Whole electrons as constraints: BCl as its bond stretches, (8e, 7o)

The bond length is set to r = 1.72, 3.4, 4.3 and 5.5 Å. At each point H is the Coulomb Hamiltonian of 8 electrons in the 7 active orbitals of a ¹A₁ CASSCF/def2-SVP solution, with 7 inner orbitals (5 a₁, 1 b₁, 1 b₂) kept full. This finite model is defined by its integrals in double precision, and its lower bounds say nothing about the continuum.

The active orbitals are rotated to diagonalize their Löwdin population on one side of the bond, A (B), assigned to A if that exceeds ½, and made natural within each side. At 5.5 Å, A has orbitals 1, 2, 3 and 4 of these (C2v labels):
1 (a₁): B 2sσ
2 (a₁): B 2pσ
3 (b₁): B 2pπ
4 (b₂): B 2pπ
5 (b₁): Cl 3pπ
6 (b₂): Cl 3pπ
7 (a₁): Cl 3pσ

E(r) is H's lowest singlet eigenvalue, in millihartree (mEh) from −484.021 hartree, and the stretching energy is E(5.5 Å) − E(1.72 Å). Do the density-matrix lower bounds share out fractions of an electron, and what does it buy to forbid that?

Energy bounds are rounded outwards (lower ones down, upper ones up). The gaps and percentages that follow come from the printed numbers, and are rounded up where marked ≤.

⟨H⟩ is linear in the one- and two-electron density matrices (the moments), so its minimum under conditions that every state obeys is a lower bound, here certified in interval arithmetic. The minimizing moments are called the optimum. With annihilators a, occupations n = a†a and their total N, ⟨B†B⟩ ≥ 0 for any linear combination B of monomials aa (D), a†a† (Q) or a†a (G). For aaa (T1) or a†aa (T2), the three-electron terms cancel in ⟨B†B + BB†⟩ ≥ 0. The moments are spin-invariant, and obey the sum rules ⟨X(N − 8)⟩ = ⟨XS_z⟩ = 0 for X = 1 or a†a.

A count K, meaning a sum of occupations with integer coefficients, has integer eigenvalues, so ⟨(K − j)(K − j − 1)⟩ ≥ 0 for every whole j. This cut is linear in the moments. It says that if ⟨K⟩ has the fractional part f, then K's variance is at least f(1 − f), where G only asks for 0.

Full CI gives a numerically exact trial state Ψ, and a stretching energy of 173.892 mEh. Each lower bound below is followed by its gap to the trial energy, as a share of that. N_A counts the active electrons on A, and is listed by its mean and variance (rounded and uncertified).
r | E ≤ | N_A in Ψ | E ≥ by DQG | its N_A | E ≥ by DQG+T1+T2 | its N_A
1.72 Å | −0.196 | 3.086, 0.562 | −5.00 (2.8%) | 3.096, 0.552 | −0.367 (0.098%) | 3.087, 0.561
3.4 Å | 154.574 | 2.870, 0.144 | 148.20 (3.7%) | 2.875, 0.139 | 154.520 (0.031%) | 2.871, 0.143
4.3 Å | 171.714 | 2.991, 0.013 | 166.10 (3.2%) | 2.989, 0.013 | 171.705 (0.0052%) | 2.990, 0.013
5.5 Å | 173.696 | 3.000, 0.000 | 168.11 (3.2%) | 2.999, 0.001 | 173.694 (≤ 0.0012%) | 3.000, 0.000
At 5.5 Å neither optimum clearly breaks the cut for N_A, but other counts can still be too sharp.

At 5.5 Å, Ψ has the leading weights |2100221⟩ 0.943, |0120221⟩ 0.028, |0102221⟩ 0.028 (digits are occupations), and the mean occupations 1.89, 1.00, 0.06, 0.06, 2.00, 2.00, 1.00. The DQG optimum has 1.84, 0.98, 0.09, 0.09, 2.00, 2.00, 1.01. A search over coefficients 0 and ±1 now adds, at first one at a time, cuts that are violated by over 0.001 (n with no arrow counts both spins). Each line describes the optimum under the cuts above it, only the first few are shown, and a sum marked ≈ was taken before rounding. From DQG, each line's cut is the best of up to six tried.

From DQG, where E ≥ 168.11:
K = n₁ + n₂↓ + n₃ + n₄ has the mean 2.5103 and the variance 0.2415, below 0.5103×0.4897 = 0.2499 (in Ψ, 2.4999 and 0.2500). Imposing ⟨(K − 2)(K − 3)⟩ ≥ 0 gives E ≥ 168.20, with 1.6% of the gap closed.
K = n₁↑ + n₂↓ + n₃↓ + n₄↓ has the mean 1.500 and the variance 0.205, below 0.500×0.500 = 0.250 (in Ψ, 1.500 and 0.250). Imposing ⟨(K − 1)(K − 2)⟩ ≥ 0 gives E ≥ 171.57, with 62% of the gap closed so far.
K = n₁↑ + n₅ + n₆ + n₇ has the mean 5.936 and the variance 0.043, below 0.936×0.064 = 0.060 (in Ψ, 5.943 and 0.054). Imposing ⟨(K − 5)(K − 6)⟩ ≥ 0 gives E ≥ 171.861, with 67% of the gap closed so far.
K = n₁↑ + n₂↓ + n₃↑ + n₄↑ has the mean 1.500 and the variance 0.236, below 0.500×0.500 = 0.250 (in Ψ, 1.500 and 0.250). Imposing ⟨(K − 1)(K − 2)⟩ ≥ 0 gives E ≥ 171.901, with 68% of the gap closed so far.

At 3.4 Å, the orbitals are 1 [B 2sσ, a₁], 2 [B 2pσ, a₁], 3 [B 2pπ, b₁], 4 [B 2pπ, b₂], 5 [Cl 3pπ, b₁], 6 [Cl 3pπ, b₂] and 7 [Cl 3pσ, a₁], with the first 4 on A. Ψ has the leading weights |2100221⟩ 0.711, |2000222⟩ 0.133, |2001212⟩ 0.040, |2010122⟩ 0.040, and the mean occupations 1.88, 0.79, 0.10, 0.10, 1.95, 1.95, 1.22. The DQG optimum has 1.83, 0.75, 0.15, 0.15, 1.93, 1.93, 1.27.

From DQG, where E ≥ 148.20:
K = n₁↓ + n₂↑ + n₃↑ + n₄↑ has the mean 0.917 + 0.375 + 0.073 + 0.073 ≈ 1.438 and, from its terms' variances and covariances, the variance 0.076 + 0.234 + 0.068 + 0.068 + 2(−0.011 − 0.037 − 0.037 − 0.017 − 0.017 + 0.004) ≈ 0.215, below 0.438×0.562 = 0.246 (in Ψ, 1.435 and 0.251). Imposing ⟨(K − 1)(K − 2)⟩ ≥ 0 gives E ≥ 149.27, with 17% of the gap closed.
K = n₃↓ + n₄↑ + n₅↓ + n₆↑ − n₃↑ − n₄↓ has the mean 1.9370 and the variance 0.0512, below 0.9370×0.0630 = 0.0590 (in Ψ, 1.9549 and 0.0433). Imposing ⟨(K − 1)(K − 2)⟩ ≥ 0 gains next to nothing.
K = n₂↑ + n₇↑ − n₂↓ has the mean 0.6292 and the variance 0.2278, below 0.6292×0.3708 = 0.2333 (in Ψ, 0.6100 and 0.2400). Imposing ⟨K(K − 1)⟩ ≥ 0 gives E ≥ 149.29, with 17% of the gap closed so far.

The lower bounds after up to 26 such cuts each (at most 12 a round), with the share of each gap that the cut for N_A alone closes, and that all of them close (– if the search found none violated by over 0.001 at the start, or there was no gap):
r | DQG and cuts | N_A alone | all cuts | DQG+T1+T2 and cuts | N_A alone | all cuts
1.72 Å | −4.92 (2.7%) | – | 1.7% | −0.367 (0.098%) | – | –
3.4 Å | 149.34 (3.0%) | – | 18% | 154.520 (0.031%) | – | –
4.3 Å | 169.20 (1.4%) | – | 55% | 171.705 (0.0052%) | – | –
5.5 Å | 172.333 (0.78%) | – | 76% | 173.694 (≤ 0.0012%) | – | –

At 5.5 Å, DQG with cuts (9.2 s, the whole search included) is still looser than DQG+T1+T2 without (1.9 s). In this orbital space the stretching energy is at least 168.11 − (−0.196) = 168.306 mEh by DQG, and at least 173.694 − (−0.196) = 173.89 by DQG+T1+T2.